Proving Temple's hypothesis for ¹A₁, ³A₁ and ³B₂ in LiHe₂H⁶⁺ (60° rhombus, R = 1.25 bohr)

Two electrons move in the continuum around fixed nuclei: Li, He(1), H and He(2) go round a rhombus of side R, whose angle at Li is 60°, where R = 1.25. In atomic units Ĥ = h₁ + h₂ + 1/r₁₂, with h = −∇²/2 − 3/r_Li − 2/r_He(1) − 1/r_H − 2/r_He(2). Energies omit the nuclear repulsion, 2·2/1.25 + 4/1.25 + 2·6/1.25 + 3/2.165 ≈ 17.386. The point group is C2v, with Li at (0, 0, 0.81), He(1) at (0, 0.63, −0.27), H at (0, 0, −1.35) and He(2) at (0, −0.63, −0.27). In each of the sectors ¹A₁ (totally symmetric), ³A₁ and ³B₂ (transforming like y), the levels are E₀ ≤ E₁ ≤ …, with each multiplet counted once. How much repulsion must a bound on E₁ keep for Temple's inequality to bound E₀?

Bounds are rounded outwards (lower ones and ρ down, upper ones up). Gaps and widths come from the printed numbers, and the gaps are rounded up.

For a normalized ψ of K symmetrized correlated Gaussians, λ = ⟨Ĥ⟩ is an upper bound and r = (Ĥ − λ)ψ is the residual. If λ < ρ ≤ E₁, then (Ĥ − E₀)(Ĥ − ρ) ≥ 0, which gives Temple's E₀ ≥ λ − ‖r‖²/(ρ − λ). Even with half its kinetic energy, h is certified to stay above −14.3. So with T the electrons' kinetic energy and any s > 0, Ĥ + c ≥ (T + s)/2 for c = 28.6 + s/2. Dividing the product by Ĥ + c discounts the residual's short wavelengths, and gives the weighted bound E₀ ≥ λ − μ(ρ + c)/(ρ − λ) for a certified μ ≥ 2⟨r|(T + s)⁻¹|r⟩. Both norms are rounded up far enough to cover the rounding of λ.

The states of h below −1.6 are counted by the eigenvalues above 1 of its Birman–Schwinger kernel. Expanding that in 2024 Sturmians, with a bound on the rest, shows that eigenvalue number 29 is at most 0.962, so there are only 28: 12×a₁ + 7×b₂ + 6×b₁ + 3×a₂. Gaussian orbitals |i⟩ approximate those, and 2×b₁ + 5×a₁ + 3×b₂ + a₂ more, marked °, allow for correlation. Bounds on their residuals prove h ≥ Σ eᵢ|i⟩⟨i| − 1.6(1 − P), where P projects on all 39. These are the main ones used below, with their radius about the centre of charge, their mean inverse distance from each kind of centre (which shows where they sit) and their e:

orbital | √⟨r²⟩ | ⟨1/r_Li⟩ | ⟨1/r_He(1)⟩ | ⟨1/r_H⟩ | e
1a₁ | 0.865 | 2.55 | 1.01 | 0.55 | −8.452
2a₁ | 0.940 | 1.43 | 1.39 | 0.84 | −6.716
1b₂ | 1.01 | 0.83 | 1.57 | 0.72 | −5.811
3a₁ | 1.5 | 0.74 | 0.87 | 1.44 | −4.139
4a₁ | 1.7 | 0.84 | 0.69 | 0.48 | −3.606
2b₂ | 1.5 | 0.93 | 0.80 | 0.56 | −3.537
5a₁ | 1.6 | 0.70 | 0.76 | 0.54 | −3.037
6a₁ | 2.1 | 0.73 | 0.60 | 0.50 | −2.940
3b₂ | 2.2 | 0.49 | 0.68 | 0.54 | −2.788
7a₁ | 2.0 | 0.68 | 0.63 | 0.76 | −2.355
8a₁ | 2.8 | 0.43 | 0.47 | 0.58 | −2.140
13a₁° | 1.8 | 1.47 | 0.85 | 0.85 | −1.206

Without repulsion a configuration has its bare energy, the sum of its e. A state with an electron outside P is only known to lie above −8.452 − 1.6 = −10.052, a ceiling on every bound from these orbitals. Bazley's projection restores part of the repulsion: by Cauchy–Schwarz, 1/r₁₂ is at least the operator that is (Q r₁₂ Q)⁻¹ on a set Q of configurations and 0 elsewhere, so that replacement lowers every level. A bound is set either by an eigenvalue of the matrix inside Q or by something left outside. Q starts from the lowest two configurations. Each later step adds the lowest one outside if that holds the bound down, and otherwise the one that gains most at that step. The first few give a certificate: with their bare energies D on a diagonal and a rounded matrix M ≥ Q r₁₂ Q, completing squares in D + M⁻¹ − x leaves as many negative ones as there are eigenvalues below x. That is done with the exact M⁻¹ and shown rounded, without terms under 0.0005, and rounding M and x can leave it a little below the table's row for the same configurations. The conclusions use each table's last row, and not these short certificates. Each table also shows how far below λ the two bounds on E₀ fall with that ρ, rounded up.

¹A₁ has 17·18/2 (a₁⊗a₁) + 10·11/2 (b₂⊗b₂) + 8·9/2 (b₁⊗b₁) + 4·5/2 (a₂⊗a₂) = 254 configurations. With K = 256 (100 s), λ = −15.4979430, ‖r‖² = 0.374, s = 5, c = 31.1 and μ = 8.48×10⁻⁶.

added to Q | its bare energy | ρ set by | ρ | ρ − λ | Temple gap | weighted gap
nothing |  | 1a₁ 2a₁ | −15.168 | 0.3299430 | 1.14 | 0.0004095
(1a₁)² | −8.452 − 8.452 = −16.904 | 1a₁ 2a₁ | −15.168 | 0.3299430 | 1.14 | 0.0004095
1a₁ 2a₁ | −8.452 − 6.716 = −15.168 | Q's matrix | −14.085 | 1.4129430 | 0.265 | 0.0001022
1a₁ 3a₁ | −8.452 − 4.139 = −12.591 | Q's matrix | −14.053 | 1.4449430 | 0.259 | 0.0001001
(1b₂)² | −5.811 − 5.811 = −11.622 | Q's matrix | −14.041 | 1.4569430 | 0.257 | 0.0000993
1a₁ 7a₁ | −8.452 − 2.355 = −10.807 | Q's matrix | −14.033 | 1.4649430 | 0.256 | 0.0000988
1a₁ 13a₁° | −8.452 − 1.206 = −9.658 | Q's matrix | −14.020 | 1.4779430 | 0.254 | 0.0000980
all 254 |  | Q's matrix | −13.896 | 1.6019430 | 0.234 | 0.0000911

Dropping the repulsion already gives ρ > λ. For the first three, with x = −14.056:

rows of M | rows of M⁻¹, to four decimals | diagonal of D + M⁻¹ − x
0.866  −0.226  0.062 | 1.2252  0.2704  0.0009 | −1.6228
−0.226  1.025  −0.287 | 0.2704  1.0812  0.1642 | −0.0308
0.062  −0.287  1.788 | 0.0009  0.1642  0.5856 | 2.0506

The quadratic form is about 2.051(v₃ + 0.080v₂)² − 1.623(v₁ − 0.167v₂)² + 0.0011v₂². Outside Q nothing is below (2a₁)² at −13.432, so E₁ ≥ −14.056, against the table's −14.053.

³A₁ has 17·16/2 (a₁⊗a₁) + 10·9/2 (b₂⊗b₂) + 8·7/2 (b₁⊗b₁) + 4·3/2 (a₂⊗a₂) = 215 configurations. With K = 256 (98 s), λ = −14.3634120, ‖r‖² = 0.335, s = 5, c = 31.1 and μ = 8.46×10⁻⁶.

added to Q | its bare energy | ρ set by | ρ | ρ − λ | Temple gap | weighted gap
nothing |  | 1a₁ 3a₁ | −12.591 | 1.7724120 | 0.190 | 0.0000884
1a₁ 2a₁ | −8.452 − 6.716 = −15.168 | 1a₁ 3a₁ | −12.591 | 1.7724120 | 0.190 | 0.0000884
1a₁ 3a₁ | −8.452 − 4.139 = −12.591 | 1a₁ 4a₁ | −12.058 | 2.3054120 | 0.146 | 0.0000699
1a₁ 4a₁ | −8.452 − 3.606 = −12.058 | Q's matrix | −12.029 | 2.3344120 | 0.144 | 0.0000692
1a₁ 7a₁ | −8.452 − 2.355 = −10.807 | Q's matrix | −12.018 | 2.3454120 | 0.143 | 0.0000689
1a₁ 13a₁° | −8.452 − 1.206 = −9.658 | Q's matrix | −12.011 | 2.3524120 | 0.143 | 0.0000687
1a₁ 8a₁ | −8.452 − 2.140 = −10.592 | Q's matrix | −12.004 | 2.3594120 | 0.142 | 0.0000685
all 215 |  | Q's matrix | −11.970 | 2.3934120 | 0.140 | 0.0000677

Dropping the repulsion already gives ρ > λ. For the first three, with x = −12.03:

rows of M | rows of M⁻¹, to four decimals | diagonal of D + M⁻¹ − x
1.384  −0.218  −0.026 | 0.7366  0.0880  0.0108 | −2.4014
−0.218  1.823  0.013 | 0.0880  0.5591  −0.0030 | −0.0019
−0.026  0.013  1.672 | 0.0108  −0.0030  0.5983 | 0.5703

The quadratic form is about −2.401(v₁ − 0.037v₂ − 0.004v₃)² + 0.570(v₃ − 0.005v₂)² + 0.0013v₂². Outside Q nothing is below 1a₁ 5a₁ at −11.489, so E₁ ≥ −12.03, against the table's −12.029.

³B₂ has 17·10 (a₁⊗b₂) + 8·4 (b₁⊗a₂) = 202 configurations. With K = 256 (87 s), λ = −13.464444, ‖r‖² = 0.332, s = 5, c = 31.1 and μ = 1.31×10⁻⁵.

added to Q | its bare energy | ρ set by | ρ | ρ − λ | Temple gap | weighted gap
nothing |  | 2a₁ 1b₂ | −12.527 | 0.937444 | 0.355 | 0.000260
1a₁ 1b₂ | −8.452 − 5.811 = −14.263 | 2a₁ 1b₂ | −12.527 | 0.937444 | 0.355 | 0.000260
2a₁ 1b₂ | −6.716 − 5.811 = −12.527 | 1a₁ 2b₂ | −11.989 | 1.475444 | 0.226 | 0.000170
1a₁ 2b₂ | −8.452 − 3.537 = −11.989 | Q's matrix | −11.826 | 1.638444 | 0.203 | 0.000155
1b₂ 6a₁ | −5.811 − 2.940 = −8.751 | Q's matrix | −11.818 | 1.646444 | 0.202 | 0.000154
2a₁ 3b₂ | −6.716 − 2.788 = −9.504 | Q's matrix | −11.810 | 1.654444 | 0.201 | 0.000153
1b₂ 4a₁ | −5.811 − 3.606 = −9.417 | Q's matrix | −11.806 | 1.658444 | 0.201 | 0.000153
all 202 |  | Q's matrix | −11.764 | 1.700444 | 0.196 | 0.000149

Dropping the repulsion already gives ρ > λ. For the first three, with x = −11.827:

rows of M | rows of M⁻¹, to four decimals | diagonal of D + M⁻¹ − x
1.391  −0.001  −0.083 | 0.7213  −0.0013  0.0400 | −1.7147
−0.001  1.426  0.066 | −0.0013  0.7027  −0.0310 | 0.0027
−0.083  0.066  1.499 | 0.0400  −0.0310  0.6707 | 0.5087

The quadratic form is about −1.715(v₁ + 0.001v₂ − 0.023v₃)² + 0.510(v₃ − 0.061v₂)² + 0.0008v₂². Outside Q nothing is below 1a₁ 3b₂ at −11.240, so E₁ ≥ −11.827, against the table's −11.826.

Below, E₀ is enclosed by λ and the smallest gap. Separate Ritz calculations bound E₁ from above. The width of E₀'s enclosure is given relative to the ionization energy (the ion's ground energy, from a separate trial function, less this level's upper bound: −8.447 + 15.497 = 7.050 for ¹A₁, −8.447 + 14.363 = 5.916 for ³A₁, −8.447 + 13.464 = 5.017 for ³B₂).

sector | leading configurations of E₀ → E₁ (uncertified) | E₀ | width | E₁ | E₁ − E₀
¹A₁ | (1a₁)² (93%) → 1a₁ 2a₁ (91%) | [−15.4980341, −15.4979430] | 0.0013% | [−13.896, −13.772] | [1.601, 1.727]
³A₁ | 1a₁ 2a₁ (over 99%) → 1a₁ 3a₁ (98%) | [−14.3634797, −14.3634120] | 0.0011% | [−11.97, −11.951] | [2.393, 2.413]
³B₂ | 1a₁ 1b₂ (over 99%) → 2a₁ 1b₂ (99%) | [−13.464593, −13.464444] | 0.0030% | [−11.764, −11.748] | [1.700, 1.717]

The second Ritz value of ψ's Gaussians, −11.935 in ³A₁, is above E₁ and would be a false ρ. The lowest triplet is ³A₁, as the same methods give ³B₂ ≥ −13.464593, ³B₁ ≥ −12.134 and ³A₂ ≥ −10.811.